Second-order bounds on the kinetic energy of triplet tetramethyleneethane

Tetramethyleneethane, C₆H₈, is the planar all-trans zigzag CH₂–C(CH₂)–C(CH₂)–CH₂, numbered 1 to 4 in that order, with C5 on C2 and C6 on C3. Its chain bonds lie in the yz plane at ±30° to +y, with the even atoms towards +z, and all its angles are 120°. Its bonds, and their symmetric copies, are C1–C2 = 1.40, C2–C3 = 1.53, C2–C5 = 1.40 and C–H = 1.09 Å. Ĥ is the Coulomb Hamiltonian of 6 π electrons (38 more are frozen) in 6 orbitals: π₁² π₂² π₃¹ π₄¹ of Hartree–Fock (ROHF) in cc-pVDZ, and the 2 virtual π combinations closest to the STO-3G space. Its rounded integrals define a finite-basis problem, not the continuum one. Energies are in Eh, with totals counted from E(ROHF) = −231.740 Eh. The spin-averaged Fock levels are π₁ −0.466 (30% each on C2 and C3), π₂ −0.359 (19% each on C2 and C3), π₃ −0.117, π₄ −0.091, π₅ 0.266 (20% each on C2 and C3) and π₆ 0.419 (31% each on C2 and C3). Percentages are uncertified weights of orbitals on atoms and, below, of vectors in excitations i → a of the ROHF determinant (only the largest are listed).

ψ is the lowest of 99 ³Bu states (in C₂h), and A is the kinetic energy, ½Σp² over the 6 active electrons (in Eh). Operators are projected on these states. Enclose ⟨A⟩ in ψ with a width quadratic in the error of the trial states φ: Ritz vectors in the Hartree–Fock determinant's Krylov spaces. A sharp floor under the second level may be used. Bounds are rounded outwards. Widths are taken from the printed bounds; other table entries, intermediate steps and diagnostics use unrounded values.

As exceptions, shares of the width and ratios quoted in the text come from the printed numbers. The bound s on the sine of φ's angle to ψ is rounded up.

The one-electron matrix of A has the rounded eigenvalues 0.874, 1.002, 1.071, 1.173, 2.009, 2.321. Filling the unrounded ones from either end with 4 up spins and 2 down spins gives A₋ = 5.99 ≤ A ≤ A₊ = 10.91. The second ³Bu level (55% π₂ → π₃), rounded down, is β = 0.044. A verified Cholesky factorization of Ĥ − β plus a rank-one term proves that only ψ lies below it (this step needs the whole matrix, and is not timed below). Let E and a be the means in φ, r = (Ĥ − E)φ, σ = ‖r‖ and f = (A − a)φ. By Temple and Eckart, the sine of φ's angle to ψ is at most s = σ/√(σ² + (β − E)²).

For x ⊥ φ, subtracting [Ĥ, |x⟩⟨φ| − |φ⟩⟨x|] from A leaves ⟨A⟩ unchanged since ψ is an eigenstate (the hypervirial theorem). In φ, the mean becomes a′ = a − 2⟨r, x⟩ and the spread ρ = ‖f − Kx‖, where K is Ĥ − E projected off φ. Splitting ψ along and across φ then puts ⟨A⟩ between a′ ∓ 2sρ + s²(A∓ − a′ ∓ 2σ‖x‖), and solving Kx ≈ f removes the term linear in s.

Krylov 6 has E = −0.0745 and σ = 0.003901, so s = 0.003901/√(0.003901² + 0.1185²) ≈ 0.033. It has a = 6.19482, ‖f‖ = 0.5561 and ⟨r, f⟩ = −0.000108. On f, K has mean 0.69629 and root mean square 0.73321, so the best multiple is x = (0.69629/0.73321²) f = 1.30 f, with ρ = 0.5561×√(1 − (0.69629/0.73321)²) ≈ 0.174. With x minimizing ρ among m vectors f, Kf, …:
m | ms | ρ | ‖x‖ | a′ | 2sρ | lower | upper
0 | – | 0.556 | 0 | 6.19482 | 0.0366 | 6.158 | 6.237
1 | 0.8 | 0.174 | 0.720 | 6.19510 | 0.0115 | 6.183 | 6.212
2 | 2 | 0.0438 | 0.886 | 6.19506 | 0.00288 | 6.191 | 6.204
4 | 4 | 0.00976 | 0.906 | 6.19498 | 0.000642 | 6.1941 | 6.2008
8 | 5 | 0.000418 | 0.909 | 6.19510 | 2.75×10⁻⁵ | 6.1948 | 6.2003
16 | 8 | 4.57×10⁻⁷ | 0.909 | 6.19510 | 3.01×10⁻⁸ | 6.1948 | 6.2003

At m = 8 the bounds are 6.19510 − 2.75×10⁻⁵ − 0.00108×(0.205 + 0.0071) and 6.19510 + 2.75×10⁻⁵ + 0.00108×(4.715 + 0.0071). The two terms in ρ are then 1.0% of the width, against 93% at m = 0. The last x is 18% π₁ π₂ → π₅ π₆, 16% π₂ → π₆ and 12% ROHF, and its largest contributions to a′ − a are −0.00086 (π₂ → π₆), −0.00077 (π₁ → π₅) and 0.00058 (π₂² → π₅²).

Diagonalization gives 6.19518, from which these errors are counted. Each row uses the first m within 15% of its best width (before clipping to A's range), and the last column divides its width by 0.192, the distance from ROHF's 6.003 to the uncertified true 6.195 (A₋ or A₊ marks a bound no better than that):
φ | dimension | σ | s | error of a | of the last a′ | width at m = 0 | m used | lower | upper | relative width
ROHF | 1 | 0.207 | 0.979 | −0.19 | −0.19 | 4.9 | 0 | A₋ | 10.9 | 26
Krylov 2 | 2 | 0.0936 | 0.654 | −0.038 | −0.024 | 2.9 | 2 | A₋ | 8.4 | 13
Krylov 4 | 4 | 0.0112 | 0.0942 | 0.00042 | −0.00066 | 0.27 | 4 | 6.190 | 6.238 | 0.25
Krylov 6 | 6 | 0.00390 | 0.0329 | −0.00036 | −8.1×10⁻⁵ | 0.079 | 8 | 6.1948 | 6.2003 | 0.029
Krylov 8 | 8 | 0.000729 | 0.00615 | 2.0×10⁻⁵ | −1.7×10⁻⁶ | 0.015 | 8 | 6.19516 | 6.19536 | 0.0010

For ROHF the commutator gains less than 15%. From Krylov 2 to Krylov 8, s falls 110-fold, the plain width 190-fold and the corrected one 12000-fold. The ROHF value, 6.002868, is first excluded by Krylov 4, and Krylov 8 proves that correlation in this space raises ⟨A⟩ by 0.19229 to 0.19250 Eh. Of the uncertified shift, 0.192, changes of occupation (chiefly π₁ −0.068, π₂ −0.096, π₃ +0.004, π₅ +0.102 and π₆ +0.061) supply 0.191. The other 0.001 is off-diagonal, A_pq times the density matrix, with its largest term from π₂–π₆ (2×0.0648×0.0125 ≈ 0.0016).

Changing C1–C2 from 1.40 Å, with new orbitals, Krylov 8 gives:
C1–C2 | ROHF | range | s | m | ρ | a′ | lower | upper
1.20 Å | 6.43 | [6.36, 11.45] | 0.013 | 8 | 0.0014 | 6.52645 | 6.52638 | 6.52726
1.70 Å | 6.13 | [6.08, 10.6] | 0.018 | 8 | 0.0012 | 6.2967 | 6.2965 | 6.2981

So ⟨A⟩ is lower at 1.40 Å than at any other value shown.